A local average in the hard-core lattice gas on a two-dimensional net with coordination 4 and 6

The infinite net has sites A, B and C in each cell (x,y). The bonds are A–A(0,1), A–B(1,0), A–B(1,−1), A–C, A–C(0,−1), B–C, B–C(0,−1) and their translates, where a bare letter means cell 0. Each site holds n = 0 or 1 particles. The Boltzmann weight has a factor (1 − nᵢnⱼ) for each bond and (1/2)^nᵢ for each site. Bound ⟨nᵢ⟩ on site B, averaged over the lattice's symmetries, in any periodic Gibbs state.

Bounds are rounded outwards (lower ones down, upper ones up), and the gaps between them come from the printed numbers.

Averaging over lattice symmetries keeps a state Gibbs. In a Gibbs state any finite set of free sites has Boltzmann probabilities given its boundary (the Dobrushin–Lanford–Ruelle equations), but the boundary's distribution is unknown. So any quantity's average lies between its least and greatest conditional mean, and terms that average to zero by symmetry may be added to it first. The tables give these conditional means, with one boundary state for each distinct row of means, and in each ⟨X⟩ is the wanted average. Boundary states that break an exclusion, or leave the free sites no allowed state, cannot occur and are left out.

Let site 0 = B be free, with the boundary 1 = A(−1,0), 2 = A(−1,1), 3 = C, 4 = C(0,−1). Take X = n₀ and Y = (n₃ + n₄)/2. By symmetry ⟨X⟩ = ⟨Y⟩.
boundary | odds 0:1 | X | Y | X − (X − Y) | X − (1/4)(X − Y)
0000 | 2:1 | 1/3 | 0 | 0 | 1/4
0001 | 1:0 | 0 | 1/2 | 0.500 | 0.125
0011 | 1:0 | 0 | 1 | 1.000 | 1/4
0100 | 1:0 | 0 | 0 | 0 | 0
X − (X − Y) is least at 0000 and 0100, so ⟨X⟩ ≥ 0. X − (1/4)(X − Y) is greatest at 0000 and 0011, so ⟨X⟩ ≤ 1/4.

Let sites 0 = C(0,−1) and 1 = B be free, with the boundary 2 = A(0,−1), 3 = A, 4 = B(0,−1), 5 = A(−1,0), 6 = A(−1,1), 7 = C. Take X = (n₀ + n₁)/2 and Y = (n₄ + n₇)/2. By symmetry ⟨X⟩ = ⟨Y⟩.
boundary | odds 00:01:10 | X | Y | X − (X − Y) | X − (1/7)(X − Y)
000000 | 2:1:1 | 1/4 | 0 | 0 | 3/14
000001 | 2:0:1 | 1/6 | 1/2 | 0.500 | 3/14
000010 | 2:0:1 | 1/6 | 0 | 0 | 0.143
001001 | 1:0:0 | 0 | 1 | 1.000 | 0.143
001010 | 1:0:0 | 0 | 1/2 | 0.500 | 0.071
010010 | 1:0:0 | 0 | 0 | 0 | 0
X − (X − Y) is least at 000000, 000010 and 010010, so ⟨X⟩ ≥ 0. X − (1/7)(X − Y) is greatest at 000000 and 000001, so ⟨X⟩ ≤ 3/14.

Using every such identity gives a linear program for the boundary states' probabilities. Each row below adds one set of free sites, which replaces any that it contains. Gaps are relative to |⟨nᵢ⟩|, which is 0.182 at the last row's midpoint.
region added | unknowns | ⟨nᵢ⟩ ≥ | ⟨nᵢ⟩ ≤ | gap | time
each single site | 18 | 0.111 | 0.250 | 76% | 0.01 s
C(0,−1), B | 26 | 0.111 | 0.202 | 50% | 0.02 s
B(1,−1), A | 63 | 0.158 | 0.191 | 18% | 0.04 s
A, A(0,1) | 100 | 0.160 | 0.191 | 17% | 0.05 s
B, C, B(0,1) | 108 | 0.168 | 0.189 | 12% | 0.05 s
B(1,−1), A, B(1,0) | 102 | 0.170 | 0.189 | 10% | 0.04 s
C(0,−1), B, C, B(0,1) | 115 | 0.170 | 0.187 | 9.3% | 0.04 s
C(0,−1), B(1,−1), A, C, B(1,0) | 157 | 0.1781 | 0.1864 | 4.6% | 0.05 s
C(0,−1), B(1,−1), A, B, C, B(1,0) | 209 | 0.1796 | 0.1841 | 2.5% | 0.1 s
C(0,−1), B(1,−1), C(1,−1), A, B, C, B(1,0) | 151 | 0.1800 | 0.1841 | 2.3% | 0.06 s

In row 10, the range is [0.0000, 0.3034] from one region and its own symmetries alone, [0.1647, 0.1928] with identities between single sites and [0.1795, 0.1842] with those between pairs. With the weight (1/2)^(nᵢ) changed to w^(nᵢ), row 10 gives [0.1105, 0.1111] at w = 1/5, [0.1477, 0.1495] at w = 1/3, [0.2035, 0.2105] at w = 2/3 and [0.2184, 0.2282] at w = 4/5.